Stark shift of isoxazole at 120 kV/cm

Treat isoxazole (SMILES c1cnoc1) as a rigid rotor with principal axes a, b and c, ignoring nuclear spin. Its calculated dipole (B3LYP/def2-SVPD) is 2.27 D along the a axis and 2.04 D along the b axis. With no angular momentum about the field, a state is a function of the field's direction n = (x, y, z) in the frame (a, b, c). In GHz, with its rounded rotational constants, a coupling of 0.5034 per D·kV/cm and L = −i n×∇ on the unit sphere,

H = 9.829 L_x² + 9.617 L_y² + 4.861 L_z² − 137x − 123y.

Bound its lowest eigenvalue E, and how well 120 kV/cm orients the dipole. All claims are about this model, not about experiment.

Bounds, including derived ones and any figure marked "at least", are rounded outwards (lower ones down, upper ones up), and the field term's minimum is rounded down. Gaps and percentages come from the printed bounds.

The field term alone gives E ≥ −184.115. To use the kinetic energy, take Barta's bound E ≥ min Hψ/ψ with ψ = exp(k·n). The linear part of this local energy is (14.478k_x − 137)x + (14.69k_y − 123)y, when k_z = 0, and the rest is −9.829(n×k)_x² − 9.617(n×k)_y² − 4.861(n×k)_z². Cancelling the linear part, with k ≈ (9.46, 8.37, 0), proves E ≥ −1551, worse than before. The better choice k = (2.2, 1.9, 0) has

Hψ/ψ ≈ −105.148x − 95.089y − 17.548x² + 40.638xy − 23.527y² − 82.029z².

Add 82.03(x² + y² + z² − 1), which is zero, and complete the squares:

64.48(x + 0.3151y − 0.8153)² + 52.1(y − 0.5946)² + 0.00103z² − 143.314.

Done in exact fractions, this gives E ≥ −143.32.

From above, k = (2.6, 2.3, 0) has |⟨n⟩| = coth 2|k| − 1/(2|k|) = 0.8559641, with |k| = 3.471311, and energy (0.8559641/3.471311)(7.239·2.6² + 7.345·2.3² − 137·2.6 − 123·2.3). Hence E ≤ −135.94.

For a convergent ladder, keep the spherical harmonics up to J, and within the rest replace the field term by its minimum, about −184.115. That lowers H and leaves only shell J + 1 coupled; higher shells lie above 4.861(J + 2)(J + 3) − 184.115. At J = 0 the coupled levels solve E = −137²/[3(−169.6 − E)] − 123²/[3(−169.4 − E)], the rest of shell 1 lies at −164.7, and the bound is the least of all these.

J | lower | Ritz (upper) | gap/|E| | time
0 | −221 | 0 | 162% | 4 ms
1 | −200 | −99 | 74% | 4 ms
2 | −169 | −127 | 31% | 5 ms
3 | −142.5 | −134.7 | 5.7% | 6 ms
4 | −136.76 | −136.20 | 0.41% | 7 ms
5 | −136.427 | −136.394 | 0.024% | 8 ms
6 | −136.4112 | −136.4096 | 0.0012% | 10 ms
7 | −136.41055 | −136.41049 | 4.4×10⁻⁵% | 10 ms
8 | −136.41053 | −136.41052 | 7.3×10⁻⁶% | 20 ms

So the exponentials miss E by 5.1% from below and 0.34% from above, and the ladder passes them at J = 3 and J = 4. Second-order perturbation theory, −(137²/14.478 + 123²/14.69)/3 = −775, is too low by at least 630. Harmonic libration about the field, with quanta 42.31 and 59.80, gives half their sum less 184.115, or −133.1, too high by at least 3.3. Taken alone, the dipole along a gives [−96.447, −96.446] and the dipole along b gives [−84.528, −84.527]; their sum is too low by at least 44.

E is concave in the field, and its slope against the relative field is −√(137² + 123²)⟨cos⟩, for the angle between dipole and field. At 118.8 and 121.2 kV/cm it is at least −134.8261 and −137.9963, against at most −136.4105 midway. So (−134.8261 + 136.4105)/0.01 ≤ √(137² + 123²)⟨cos⟩ ≤ (−136.4105 + 137.9963)/0.01, and for isoxazole ⟨cos⟩ lies in [0.86055, 0.86132]. The last Ritz state has ⟨n⟩ = (0.642, 0.574, 0), uncertified, for a dipole along (0.744, 0.668, 0). The next eigenvalue of this H, 14.478 above E without a field, lies in [−90.38764, −90.38760] by the last row's matrices, which is 46.0228 to 46.0230 above it.

Gaps and ratios use the printed bounds unless stated. Intermediate decimals and uncertified values are each rounded from full precision. The comparisons with E use the table's best bounds, which are tighter than the worked exponentials'.